Lattice gas on the spinel cation lattice, with a hard core, V₃, V₄, V₅, ε_A and ε_B

The infinite spinel cation lattice has sites (1,1,−3), (3,−1,−1) of type A and (0,0,0), (2,2,0), (2,0,2), (0,2,2) of type B, repeated with periods (4,4,0), (4,0,4) and (0,4,4), with metric R² = x² + y² + z². Each site has an occupation n = 0 or 1, and H = Σ V nᵢnⱼ, counting each pair once, with couplings labelled by symmetry class. No two particles may form a pair of class 1 or 2. A particle also costs ε_A on type A and ε_B on type B.

class | R² | example | pairs per site
1 | 8 | (0,0,0) to (2,2,0), B–B | 2
2 | 11 | (−3,1,1) to (0,0,0), A–B | 4
3 | 12 | (−1,3,−1) to (−3,1,1), A–A | 2/3
4 | 24 | (0,0,0) to (4,−2,2), B–B | 4
5 | 27 | (5,1,1) to (0,0,0), A–B | 4

Bound the least energy per site E₀ at each density θ from 0 to close packing, for (V₃, V₄, V₅, ε_A, ε_B) = (20, 5, 2, 0, 9), (5, 1, 4, 4, 0) and (−12, 3, −8, 0, 2).

With spatial averages θ = ⟨n⟩ and P = ⟨nᵢnⱼ⟩, the energy per site is E = (2/3)V₃P₃ + 4V₄P₄ + 4V₅P₅ + (1/3)ε_A θ_A + (2/3)ε_B θ_B. An inequality that holds in every state of a small cluster can be averaged over all the cluster's symmetry images. That makes it a linear constraint on these moments in any configuration, periodic or not. Below, a, b, c, … are the values on a cluster's sites, in order, and brackets give the classes of their pairs. Coexisting domains of two structures attain the chord between their points (θ, E). Kanamori's method proves a chord to be E₀ by writing E minus the chord as a sum of nonnegative terms. Overall θ = (θ_A + 2θ_B)/3.

For (20, 5, 2, 0, 9), E = 6θ_B + (40/3)P₃ + 20P₄ + 8P₅. A search of periodic cells suggests these structures, with moments (θ_A, θ_B, P₃, P₄, P₅):
I: the empty lattice; (0, 0, 0, 0, 0); θ = 0, E = 0
II: particles only where x ≡ 3 mod 4 (6-site cell, space group F-43m); (1/2, 0, 0, 0, 0); θ = 1/6, E = 0
III: particles on type A and vacancies on type B; (1, 0, 1, 0, 0); θ = 1/3, E = 40/3

Chord I–II is exact, as E = 6θ_B + (40/3)P₃ + 20P₄ + 8P₅ ≥ 0.
On the triangle a (0,0,0), b (2,2,0), c (4,−2,2) [types BBB; ab excluded; ac, bc in class 4], the integer N = a+b−c has ⟨N⟩ = θ_B and ⟨N²⟩ = 3θ_B − 4P₄, so N(N−1) ≥ 0 gives L₁ = θ_B − 2P₄ ≥ 0.
On the triangle a (0,0,0), b (5,1,1), c (4,−2,2) [types BAB; bc excluded; ac in 4; ab in 5], (b+c−a)(b+c−a−1) ≥ 0 gives L₂ = θ_B − P₄ − P₅ ≥ 0.
On a (−2,0,−2), b (−1,3,−1), c (0,0,0), d (2,2,0), e (−3,1,1), f (0,2,2) [types BABBAB; ab, ac, ae, bc, bd, bf, cd, ce, cf, df, ef excluded; be in 3; ad, af in 4; de in 5], N = a+b+c+d+e+f has ⟨N⟩ = 2θ_A + 4θ_B and ⟨N²⟩ = 2θ_A + 4θ_B + 2P₃ + 4P₄ + 2P₅, so (N−1)(N−2) ≥ 0 gives L₃ = 1 − 2θ_A − 4θ_B + P₃ + 2P₄ + P₅ ≥ 0.
Chord II–III is exact, as E − (80θ − 40/3) = (2/3)L₁ + (16/3)L₂ + (40/3)L₃ ≥ 0.
On (−1,3,−1), (−3,1,1) [types AA; in class 3], L₄ = ⟨a(1−b)⟩ = θ_A − P₃ ≥ 0.
Also 1/3 − θ = (2/15)L₁ + (4/15)L₂ + (4/15)L₃ + (1/5)L₄ + (1/15)(1 − P₃), so III is close-packed.

So at chemical potential μ the ground state has θ = 1/6 for 0 < μ < 80. A linear program at fixed θ also bounds E₀, starting from the range that the one-site moments leave each term alone (Fréchet's inequalities). The table gives its bound at the θ of II and III as larger clusters are admitted, and the worst gap there, relative to |E| = 40/3 of III.

θ | 1/6 | 1/3 | gap
each term alone (Fréchet) | 0 | 3/2 | 89%
plus L on ≤ 3 sites | 0 | 3/2 | 89%
plus L on ≤ 6 sites | 0 | 40/3 | 0

For (5, 1, 4, 4, 0), E = (4/3)θ_A + (10/3)P₃ + 4P₄ + 16P₅. The candidates are:
I: θ = 0, E = 0
IV: particles only where x + y − z ≡ 4 mod 8 (6-site cell, space group R-3m); (0, 1/4, 0, 0, 0); θ = 1/6, E = 0
III: θ = 1/3, E = 14/3

Chord I–IV is exact, as E = (4/3)θ_A + (10/3)P₃ + 4P₄ + 16P₅ ≥ 0.
On a (0,0,0), b (2,2,0), c (−3,1,1), d (2,0,2), e (0,2,2) [types BBABB; ab, ac, ad, ae, bd, be, ce, de excluded; bc, cd in 5], N = a+b+c+d+e has ⟨N⟩ = θ_A + 4θ_B and ⟨N²⟩ = θ_A + 4θ_B + 4P₅, so (N−1)(N−2) ≥ 0 gives L₅ = 1 − θ_A − 4θ_B + 2P₅ ≥ 0.
On a (−2,0,−2), b (−1,3,−1), c (−2,−2,0), d (0,0,0), e (2,2,0), f (−3,1,1), g (2,0,2), k (0,2,2) [types BABBBABB], add these lines, whose means follow the arrows:
  −(b + f) → −2θ_A
  −(a + d + e + k) → −4θ_B
  bf → P₃
  ae + ak − cg → P₄
  bc + ef → 2P₅
Over 22 allowed states the least sum is −1, so L₆ = 1 − 2θ_A − 4θ_B + P₃ + P₄ + 2P₅ ≥ 0.
Chord IV–III is exact, as E − (28θ − 14/3) = (2/3)L₃ + (4/3)L₅ + (8/3)L₆ + (22/3)P₅ ≥ 0.
So θ = 1/6 for 0 < μ < 28.

For (−12, 3, −8, 0, 2), E = (4/3)θ_B − 8P₃ + 12P₄ − 32P₅. The candidates are:
I: θ = 0, E = 0
V: particles only where x + y − z ≡ 3, 5, 12 mod 16 (12-site cell, space group R-3m); (1/2, 1/8, 3/8, 0, 1/8); θ = 1/4, E = −41/6
III: θ = 1/3, E = −8

On (3,−1,−1), (0,0,0), (5,1,1) [types ABA; ab excluded; ac in 3; bc in 5], (a+b−c)(a+b−c−1) ≥ 0 gives L₇ = θ_A − P₃ − P₅ ≥ 0.
On a (−1,−1,−5), b (1,1,−3), c (0,−2,−2), d (−2,0,−2), e (−1,−5,−1), f (−5,−1,−1), g (3,−1,−1), k (−1,3,−1), l (−2,−2,0), m (2,2,0), o (1,−3,1), p (−3,1,1), r (5,1,1), s (1,5,1), t (2,0,2), u (0,2,2), v (−1,−1,3), w (1,1,5) [types AABBAAAABBAAAABBAA], add:
  12(b + g + k + o + p + v) → 72θ_A
  2(c + d + l + m + t + u) → 12θ_B
  −2(ab + eo + fp + gr + ks + vw) − 8(bg + bk + go + kp + ov + pv) → −60P₃
  2(cm + ct + dm + du + lt + lu) → 12P₄
  −2(al + cf + de + mw + ru + st) − 9(bt + bu + ck + cv + dg + dv + gl + kl + mo + mp + ou + pt) → −120P₅
  2(ag + ak + br + bs + eg + ev + fk + fv + or + ow + ps + pw) − 4(bo + bp + gk + gv + kv + op) → 0, in a further class 6, with R² = 32
Over 4,972 allowed states the least sum is 0, so L₈ = 6θ_A + θ_B − 5P₃ + P₄ − 10P₅ ≥ 0.
Chord I–V is exact, as E + (82/3)θ = (166/9)L₂ + (22/9)L₇ + (10/9)L₈ + (88/3)P₄ ≥ 0.
Chord V–III is exact, as E − (−14θ − 10/3) = 24L₂ + (10/3)L₃ + (34/3)L₇ + (88/3)P₄ ≥ 0.
So θ = 1/4 for −82/3 < μ < −14.

The searches whose results were kept took 0.4 s, with candidate clusters and inequalities already listed.